How small can Au⁴¹⁺ be?

Au⁴¹⁺ (strontium-like gold) has 38 electrons and a fixed nucleus, with H = Σᵢ(−½∇ᵢ² − 79/rᵢ) + W (continuum, nonrelativistic, atomic units), where W sums 1/rᵢⱼ over 703 pairs. What do bounds on energies prove about ⟨Σrᵢ⟩, ⟨Σrᵢ²⟩ and ⟨Σ1/rᵢ²⟩ in an exact ground state, of energy E?

Bounds are rounded outwards (lower ones down, upper ones up), as are the two percentages that pin ⟨Σ1/rᵢ²⟩. The gap and percentages come from the printed numbers.

The Hartree–Fock determinant [Kr] 4d² ³F gives E ≤ −16800. So for an observable A and any number t, a lower bound L on H + tA gives, in the ground state, t⟨A⟩ ≥ L − E ≥ L + 16800. Smearing the 38 electrons to Gaussians of width s lowers their repulsion, and their difference from a screening charge (charges q shaped like exp(−r²/a²)) has a positive Coulomb energy. Dropping that square gives Onsager's inequality W ≥ Σᵢu(rᵢ) − D, with u(r) = maxₛ[Σq erf(r/√(a² + s²))/r − 1/(√(2π)s)] and D = ΣΣqq′/√(π(a² + a′²)). That leaves independent electrons, whose lowest levels we add up. At t = 0, (q, a) = (1.6, 0.018), (6.1, 0.052), (17, 0.14), (13.2, 0.33) gives D ≤ 3627.91 (the unrounded sum of self-energies near 56.7, 285, 824, 211 and cross terms near 200, 217, 72.1, 784, 272, 706). At a few radii, with one term for each Gaussian and the smeared electron's self-energy last, adding the terms as rounded:

r | best s | u(r) | screened charge 79 − ru
0.01 | 0.013 | 76 + 127 + 136 + 45 − 31 = 353 | 75.5
0.02 | 0.015 | 62 + 122 + 135 + 45 − 27 = 337 | 72.3
0.05 | 0.024 | 31.4 + 95.5 + 129.7 + 44.7 − 16.6 = 284.7 | 64.8
0.1 | 0.039 | 16.0 + 59.2 + 113.8 + 43.5 − 10.2 = 222.3 | 56.8
0.2 | 0.068 | 8.0 + 30.5 + 79.1 + 39.5 − 5.9 = 151.2 | 48.8
0.5 | 0.18 | 3.20 + 12.20 + 33.93 + 24.82 − 2.22 = 71.93 | 43.0
1 | 0.43 | 1.60 + 6.09 + 16.97 + 13.08 − 0.93 = 36.81 | 42.2

Lower bounds on the filled levels of −½∇² − 79/r + u are 1s² −2782.60, 2s² −528.78, 2p⁶ −512.83, 3s² −177.39, 3p⁶ −169.85, 3d¹⁰ −155.64, 4s² −82.96, 4p⁶ −79.57, 4d² −73.42, so E ≥ −13420.20 − 3627.91 ≥ −17049. That gap, 249 or 1.5% of the upper bound's size, gets divided by t, so t can't be small, while a large t distorts the atom.

The virial theorem puts the kinetic energy at T ≤ 17049. Hardy's inequality gives ⟨Σ1/rᵢ²⟩ ≤ 8T ≤ 136392. Filling oscillator shells, 2 × 1.5 + 6 × 2.5 + 12 × 3.5 + 18 × 4.5 = 141, gives ⟨Σrᵢ²⟩ ≥ 141²/2T ≥ 0.58. Filling hydrogenic ones gives ⟨Σ1/rᵢ⟩ ≤ 2√((2/2 + 8/8 + 18/18 + 10/32)T) ≤ 476, so ⟨Σrᵢ⟩ ≥ 38²/476 ≥ 3.03. Adding tA to the one-electron potential, and refitting the screening, gives, around the best t:

A | t | L | ⟨A⟩
Σ1/rᵢ² | −0.015 | −17575 | ≤ 51667
Σ1/rᵢ² | −0.03 | −18182 | ≤ 46067
Σ1/rᵢ² | −0.07 | −20481 | ≤ 52586
Σ1/rᵢ² | 0.02 | −16443 | ≥ 17850
Σ1/rᵢ² | 0.05 | −15685 | ≥ 22300
Σ1/rᵢ² | 0.1 | −14687 | ≥ 21130
Σrᵢ | 150 | −15968 | ≥ 5.54
Σrᵢ | 300 | −14976 | ≥ 6.08
Σrᵢ | 700 | −12713 | ≥ 5.83
Σrᵢ² | 200 | −16635 | ≥ 0.82
Σrᵢ² | 500 | −16142 | ≥ 1.31
Σrᵢ² | 1000 | −15538 | ≥ 1.26

With the term 500r², (q, a) = (1.6, 0.018), (5.5, 0.051), (17.1, 0.14), (13.8, 0.22) gives D ≤ 4099.74 and, per electron, the lower bounds 1s² −2766.31, 2s² −508.45, 2p⁶ −493.48, 3s² −144.32, 3p⁶ −138.19, 3d¹⁰ −127.26, 4f¹⁰ −14.12, so H + tA ≥ −12041.98 − 4099.74 ≥ −16142. Hence ⟨Σrᵢ²⟩ ≥ (−16142 + 16800)/500 ≥ 1.31. Compared with t = 0, this filling has 10 more in 4f, with 2 fewer in 4s, 6 fewer in 4p and 2 fewer in 4d.

With the term 300r, (q, a) = (1.6, 0.018), (5.4, 0.049), (15.9, 0.13), (15, 0.22) gives D ≤ 4162.17 and, per electron, the lower bounds 1s² −2753.15, 2s² −484.84, 2p⁶ −471.89, 3s² −107.54, 3p⁶ −102.46, 3d¹⁰ −93.92, 4s² 25.27, 4f⁸ 26.51, so H + tA ≥ −10813.74 − 4162.17 ≥ −14976. Hence ⟨Σrᵢ⟩ ≥ (−14976 + 16800)/300 ≥ 6.08.

The term −0.03/r² lowers the effective l of s states to √(¼ − 0.06) − ½ = −0.064. Then (q, a) = (1.7, 0.017), (5.4, 0.049), (16.5, 0.13), (14.3, 0.32) gives D ≤ 3686.04 and, per electron, the lower bounds 1s² −3212.68, 2s² −573.14, 2p⁶ −524.07, 3s² −187.65, 3p⁶ −172.44, 3d¹⁰ −156.72, 4s² −86.31, 4p⁶ −80.42, 4d² −73.81, so H + tA ≥ −14495.96 − 3686.04 ≥ −18182. Hence ⟨Σ1/rᵢ²⟩ ≤ (−18182 + 16800)/(−0.03) ≤ 46067.

For comparison, per electron in the determinant's (not canonical) orbitals:

subshell | ⟨1/r²⟩ | ⟨r⟩ | ⟨r²⟩
1s | 12337 | 0.0192 | 0.000491
2s | 1382 | 0.0806 | 0.00761
2p | 462 | 0.0681 | 0.00561
3s | 324 | 0.200 | 0.0457
3p | 108 | 0.191 | 0.0420
3d | 62.3 | 0.167 | 0.0322
4s | 105 | 0.399 | 0.178
4p | 34.8 | 0.396 | 0.177
4d | 19.9 | 0.384 | 0.168
sum over all 38 | 32588 | 7.77 | 2.47

So ⟨Σ1/rᵢ²⟩, of which 1s supplies 76%, is pinned between 68% and 142% of the determinant's value. The bound on ⟨Σrᵢ⟩ reaches 78% (from T alone, 39%), and that on ⟨Σrᵢ²⟩, of which 4p supplies 43%, reaches 53% (from T alone, 23%). Neither gets an upper bound, since for t < 0 the energy is unbounded below.